Relaxation rate of a birth–death process with inflow

A count n = 0, 1, 2, … rises by one at rate b(n) = 16 (inflow) and falls by one at rate d(n) = 0.2n(n + 1) (recombination with an excess partner). Bound the generator's gap Δ, with no cut-off on n.

Bounds are rounded outwards (lower ones down, upper ones up), and the constant B in Hardy's inequality is rounded up. Percentages come from the printed bounds.

For any observable f, the differences f(n+1) − f(n) decay under a tridiagonal matrix whose row n is −d(n), a(n) = b(n) + d(n+1), −b(n+1). Constants drop out, so its lowest level is Δ. A positive trial vector with successive ratios v(n) gives Chen's Barta-type bound Δ ≥ inf κ(n), κ = a(n) − d(n)/v(n−1) − b(n+1)v(n).
With v = 1, κ = 0.4n + 0.4, and runs 0.4, 0.8, 1.2, 1.6, 2, 2.4, …. Its least value is at n = 0, so Δ ≥ 2/5.

From π(n+1)/π(n) = b(n)/d(n+1), the equilibrium π runs 1.6×10⁻⁶, 0.000066, 0.00088, 0.0059, 0.023, 0.063, 0.119, 0.170, 0.189, 0.168, 0.122, 0.074, 0.038, 0.017, 0.0064, 0.0021, …, with median 8. Hardy's inequality gives Δ ≥ 1/(4B), where B is the largest product of a tail's probability and the resistance Σ1/(πb) between it and the median. From the unrounded π, the largest on each side are 0.212 × 0.892 for n ≤ 6 and 0.260 × 0.702 for n ≥ 10. So Δ ≥ 1/(4 × 0.19) ≥ 1.31.

To force κ ≥ x, take p(n) = b(n+1)v(n) from the pivots p(n) = a(n) − x − b(n)d(n)/p(n−1):
n | b | d | a | p at x = 3.47, rounded down | at 3.49, up
0 | 16 | 0 | 16.4 | 12.93 | 12.91
1 | 16 | 0.4 | 17.2 | 13.23 | 13.22
2 | 16 | 1.2 | 18.4 | 13.47 | 13.46
3 | 16 | 2.4 | 20 | 13.67 | 13.66
4 | 16 | 4 | 22 | 13.84 | 13.83
5 | 16 | 6 | 24.4 | 13.99 | 13.97
6 | 16 | 8.4 | 27.2 | 14.12 | 14.09
7 | 16 | 11.2 | 30.4 | 14.23 | 14.2
8 | 16 | 14.4 | 34 | 14.33 | 14.29
9 | 16 | 18 | 38 | 14.43 | 14.36
10 | 16 | 22 | 42.4 | 14.53 | 14.4
11 | 16 | 26.4 | 47.2 | 14.65 | 14.38
12 | 16 | 31.2 | 52.4 | 14.85 | 14.2
13 | 16 | 36.4 | 58 | 15.31 | 13.5
14 | 16 | 42 | 64 | 16.63 | 10.74
15 | 16 | 48 | 70.4 | – | −4.598
As p(14) ≥ b(15), continue with v = 1. Then κ(15 + j) − 3.47 ≥ 0.4j + 2.93 ≥ 0, so Δ ≥ 3.47. The pivot −4.598 shows that a finite block has a level at or below 3.49, so Δ ≤ 3.49.

The same two tests, with x optimized:
pivots kept | tail v | Δ ≥ | Δ ≤ | width over the best upper bound | seconds
3 | 1 | 1.17 | 12.5 | 326% | 0.02
6 | 1 | 2.22 | 7.81 | 161% | 0.02
9 | 1 | 3.04 | 4.96 | 55% | 0.02
11 | 1 | 3.35 | 4.01 | 19% | 0.02
14 | 1 | 3.4719 | 3.529 | 1.6% | 0.02
17 | 1 | 3.47956 | 3.4811 | 0.044% | 0.02
20 | 1 | 3.47972 | 3.47974 | <0.001% | 0.03

So 3.47972 ≤ Δ ≤ 3.47974, a width of under 0.001% of the upper bound. Hardy reaches 38% of that bound, and v = 1 reaches 11%. The test function n has ⟨b⟩/Var n ≈ 16.0/4.47, about 1.03 times that bound (uncertified).